Does a stack of four dielectric layers reflect at every angle up to 90°?

An infinite stack of period 1 has thicknesses d = 0.2, 0.4, 0.2 and 0.2 and permittivities ε = 16, 2.5, 16 and 20. Let ν be the period over the vacuum wavelength, and λ = (2πν)². Light that has angle θ in vacuum obeys −(p u′)′ = λ w u, with p = 1 and w = ε − sin²θ for TE waves, or p = 1/ε and w = 1 − sin²θ/ε for TM waves. The first gap runs from ν₁ to ν₂. Is any frequency in it for both polarizations and all θ ≤ 90°?

Bounds are rounded outwards (lower ones down, upper ones up). Percentages come from the printed numbers.

As θ grows w falls, so by min–max every edge rises, and only ν₂ at 0° and ν₁ at 90° matter. At 0° the two polarizations have the same bands, so start there with TE. The edges are the two lowest antiperiodic eigenvalues λⱼ = 1/xⱼ, and by Hadamard's theorem the period's transfer matrix has (2 + tr T)/4 = Π(1 − λxⱼ). A layer with r = d/p, m = wd and φ² = λrm multiplies (u, pu′) by [[cos φ, r sin φ/φ], [−λm sin φ/φ, cos φ]]. The running product T is a power series with exact rational coefficients, shown here cut short and rounded:

through layer | r | m | T₁₁ | T₁₂ | T₂₁ | T₂₂
1 | 0.2 | 3.2 | 1 − 0.32λ + 0.017067λ² | 0.2 − 0.021333λ | −3.2λ + 0.34133λ² | 1 − 0.32λ + 0.017067λ²
2 | 0.4 | 1 | 1 − 1.8λ + 0.3096λ² | 0.6 − 0.216λ | −4.2λ + 1.368λ² | 1 − 0.72λ + 0.1224λ²
3 | 0.2 | 3.2 | 1 − 2.96λ + 1.2659λ² | 0.8 − 0.57333λ | −7.4λ + 8.8133λ² | 1 − 2.96λ + 1.2659λ²
4 | 0.2 | 4 | 1 − 4.84λ + 4.4365λ² | 1 − 1.512λ | −11.4λ + 24.147λ² | 1 − 6.56λ + 5.1965λ²

The full, unrounded product has
(2 + tr T)/4 ≈ 1 − 2.85 λ + 2.40827 λ² − 0.795499 λ³ + 0.139580 λ⁴ − 0.0151911 λ⁵ + …

The xⱼ are the Green's operator's eigenvalues, all positive, and Newton's identities give its traces sₙ = Σ xⱼⁿ:
s₁ = Σr Σm/4 = 1×11.4/4 = 2.85
s₂ ≈ 2.85 s₁ − 2.40827 × 2 ≈ 3.30596
s₃ ≈ 2.85 s₂ − 2.40827 s₁ + 0.795499 × 3 ≈ 4.94491
s₄ ≈ 2.85 s₃ − 2.40827 s₂ + 0.795499 s₁ − 0.139580 × 4 ≈ 7.84020
s₅ ≈ 2.85 s₄ − 2.40827 s₃ + 0.795499 s₂ − 0.139580 s₁ + 0.0151911 × 5 ≈ 12.7439

Since x₁ ≤ s₁, ν₁ ≥ 0.0942 (Lyapunov, Krein). The ratio sₙ/sₙ₋₁ bounds x₁ from below, being a weighted mean of the xⱼ. Likewise the roots of (s₃ − xs₂)(s₅ − xs₄) = (s₄ − xs₃)² are Ritz values, and bound x₁ and x₂ from below. From these s₂ to s₅, x² − 2.2912x + 1.0555 ≈ 0, so x₁ ≥ 1.6524 and x₂ ≥ 0.638. Each leaves less of s₅ for the other: x₁⁵ + x₂⁵ ≤ s₅, with x₂ ≤ x₁, gives x₁ ≤ 1.6609 and x₂ ≤ 0.843. The exact traces confirm all four. Without rounding, in terms of ν = 1/(2π√x), and ending at other traces, against a true gap of about 0.063363 (uncertified, from the roots of 2 + tr T):

last trace | ν₁ | ν₂ | share of the gap proved
1 | ≥ 0.0942 | ≥ 0.133 | none
2 | [0.118, 0.148] | ≥ 0.140 | none
3 | [0.1219, 0.1302] | ≥ 0.147 | 26.5%
4 | [0.1230, 0.1256] | [0.156, 0.297] | 48.0%
5 | [0.12349, 0.12382] | [0.173, 0.200] | 77.6%
6 | [0.123580, 0.123605] | [0.1837, 0.1888] | 94.8%
7 | [0.1235873, 0.1235892] | [0.18637, 0.18725] | 99.1%
8 | [0.1235878, 0.1235881] | [0.18685, 0.18700] | 99.8%
9 | [0.1235879, 0.1235880] | [0.186933, 0.186960] | 99.97%

For TM at 90°:

through layer | r | m | T₁₁ | T₁₂ | T₂₁ | T₂₂
1 | 3.2 | 0.1875 | 1 − 0.3λ + 0.015λ² | 3.2 − 0.32λ | −0.1875λ + 0.01875λ² | 1 − 0.3λ + 0.015λ²
2 | 1 | 0.24 | 1 − 0.6075λ + 0.07965λ² | 4.2 − 1.044λ | −0.4275λ + 0.12285λ² | 1 − 1.188λ + 0.16092λ²
3 | 3.2 | 0.1875 | 1 − 2.2755λ + 0.80682λ² | 7.4 − 6.4256λ | −0.615λ + 0.38376λ² | 1 − 2.2755λ + 0.80682λ²
4 | 4 | 0.19 | 1 − 5.1155λ + 3.5422λ² | 11.4 − 18.846λ | −0.805λ + 1.0739λ² | 1 − 4.0615λ + 3.0945λ²

The full, unrounded product has
(2 + tr T)/4 ≈ 1 − 2.29425 λ + 1.659184 λ² − 0.4739651 λ³ + 0.07208984 λ⁴ − 0.006802985 λ⁵ + …

s₁ = Σr Σm/4 = 11.4×0.805/4 = 2.29425
s₂ ≈ 2.29425 s₁ − 1.659184 × 2 ≈ 1.945215
s₃ ≈ 2.29425 s₂ − 1.659184 s₁ + 0.4739651 × 3 ≈ 2.078122
s₄ ≈ 2.29425 s₃ − 1.659184 s₂ + 0.4739651 s₁ − 0.07208984 × 4 ≈ 2.339297
s₅ ≈ 2.29425 s₄ − 1.659184 s₃ + 0.4739651 s₂ − 0.07208984 s₁ + 0.006802985 × 5 ≈ 2.709532

From these s₂ to s₅, x² − 1.76531x + 0.683335 ≈ 0, so x₁ ≥ 1.1920 and x₂ ≥ 0.573. Then x₁ ≤ 1.2150 and x₂ ≤ 0.788. The exact traces confirm all four. Without rounding, in terms of ν = 1/(2π√x), and ending at other traces, against a true gap of about 0.047803:

last trace | ν₁ | ν₂ | share of the gap proved
1 | ≥ 0.105 | ≥ 0.148 | none
2 | [0.134, 0.173] | ≥ 0.160 | none
3 | [0.140, 0.154] | ≥ 0.163 | 18.8%
4 | [0.1431, 0.1491] | [0.167, 0.350] | 37.4%
5 | [0.1443, 0.1458] | [0.179, 0.211] | 69.5%
6 | [0.14481, 0.14496] | [0.1893, 0.1951] | 92.8%
7 | [0.144862, 0.144875] | [0.19212, 0.19302] | 98.8%
8 | [0.1448665, 0.1448677] | [0.19258, 0.19273] | 99.8%
9 | [0.1448669, 0.1448670] | [0.192657, 0.192679] | 99.97%

So ν₁ at 90° lies in [0.1448669, 0.1448670] for TM, and nine traces likewise put it in [0.12751, 0.12752] for TE, against [0.186933, 0.186960] for ν₂ at 0°. Hence 0.1448670 < ν < 0.186933 is in the gap throughout, which is 66% of the gap proved at 0°.